Frustrating spins 7/2 on an edge-capped tetrahedron

All 5 sites have spin s = 7/2. H = Σ J Sᵢ·Sⱼ over 8 bonds:
J = 1 on 1–4, 1–5, 2–4, 2–5, 3–4
J = x on 1–2, 1–3, 2–3
As x rises from 0, bound the first point x* at which the ground state's total spin changes.

Bounds are rounded outwards (lower ones down, upper ones up), and the intercepts and slopes of the states' lines are rounded up. Percentages come from the printed bounds.

Write H = A + xB. For x ≤ 0, Lieb–Mattis applies to the sublattices {1,2,3} and {4,5}, of spins 3×7/2 = 21/2 and 2×7/2 = 7, so S = 7/2. Let E be the lowest energy with S = 7/2, and F that of the other 17 sectors. Certified diagonalization (0.1 s) gives, at x = 0:
S | multiplets | energy ≥ | slope ⟨B⟩ ≤
1/2 | 80 | −55.524 | 6.981
3/2 | 154 | −59.593 | 15.272
5/2 | 216 | −63.646 | 24.977
7/2 | 260 | −67.697 | 35.986
9/2 | 280 | −64.546 | 35.457
11/2 | 280 | −60.580 | 35.020
13/2 | 264 | −55.754 | 34.713
The 11 sectors left out have energy ≥ −50.029.

Split B into solvable pieces, with S(…) summing spins:
  0.5 S(1,2,3)² ≥ 0.5×(1/2)×(3/2) = 0.375
Subtract the squares' s(s+1) terms, 1.5×15.75 = 23.625. So B ≥ 0.375 − 23.625 = −23.25. By Weyl, F ≥ −64.546 − 23.25x while E's state at x = 0 gives E ≤ −67.696 + 35.986x, so x* ≥ 3.15/59.236 ≥ 0.0531.

E and F are concave, so they lie above their chords and below their states' lines ⟨A⟩ + x⟨B⟩. The spin holds while one of E's lines is under F's chords, and has changed once one of F's lines is under E's chords. A coarse scan first finds the spin changed at x = 0.5, so start there.
x = 0.5: E ≥ −51.349 with line −59.32 + 15.945x, and F ≥ −53.306 (S = 3/2) with line −55.962 + 5.315x.
  −67.696 + 35.986x minus F's chord is −3.15 at 0 and 3.603 at 0.5, so x* ≥ 0.5×3.15/6.753 ≥ 0.23.
  −55.962 + 5.315x minus E's chord is 11.735 at 0 and −1.9555 at 0.5, so x* ≤ 0.5×11.735/13.6905 ≤ 0.43.
x = 0.3: E ≥ −57.092 with line −67.315 + 34.081x, and F ≥ −56.426 (S = 5/2) with line −63.142 + 22.391x.
  [0, 0.3] is safe: at worst, at 0.3, −57.090 < −56.426.
  −67.315 + 34.081x minus F's chord is −0.6647 at 0.3 and 3.0315 at 0.5, so x* ≥ 0.3 + 0.2×0.6647/3.6962 ≥ 0.335.
  −63.142 + 22.391x minus E's chord is 0.6673 at 0.3 and −0.5975 at 0.5, so x* ≤ 0.3 + 0.2×0.6673/1.2648 ≤ 0.406.
x = 0.35: E ≥ −55.414 with line −66.927 + 32.898x, and F ≥ −55.337 (S = 5/2) with line −62.711 + 21.072x.
  [0.3, 0.35] is safe: at worst, at 0.35, −55.412 < −55.337.
  −66.927 + 32.898x minus F's chord is −0.0757 at 0.35 and 2.828 at 0.5, so x* ≥ 0.35 + 0.15×0.0757/2.9037 ≥ 0.3539.
  −62.711 + 21.072x minus E's chord is 0.0782 at 0.35 and −0.826 at 0.5, so x* ≤ 0.35 + 0.15×0.0782/0.9042 ≤ 0.3630.
x = 0.37: E ≥ −54.7629 with line −66.6637 + 32.1646x, and F ≥ −54.9219 (S = 5/2) with line −62.4459 + 20.3354x.
  −66.927 + 32.898x minus F's chord is −0.0757 at 0.35 and 0.16716 at 0.37, so x* ≥ 0.35 + 0.02×0.0757/0.24286 ≥ 0.3562.
  −62.711 + 21.072x minus E's chord is 0.0782 at 0.35 and −0.15146 at 0.37, so x* ≤ 0.35 + 0.02×0.0782/0.22966 ≤ 0.3569.

So 0.3562 ≤ x* ≤ 0.3569. The width is 0.20% of the lower end, and Weyl's bound reached 15% of that end. To first order in x, S = 5/2 would cross at (−63.646 + 67.697)/(35.986 − 24.977) ≈ 0.368. Classical spins start to cant near 0.333. Further diagonalization finds a ground state with S = 5/2 at x = 0.358; S = 3/2 at x = 0.5; S = 5/2 or 7/2 (tied to rounding) at x = 1; S = 7/2 at x = 1.5 and 2; S = 9/2 at x = 3; S = 11/2 at x = 5; S = 13/2 at x = 10.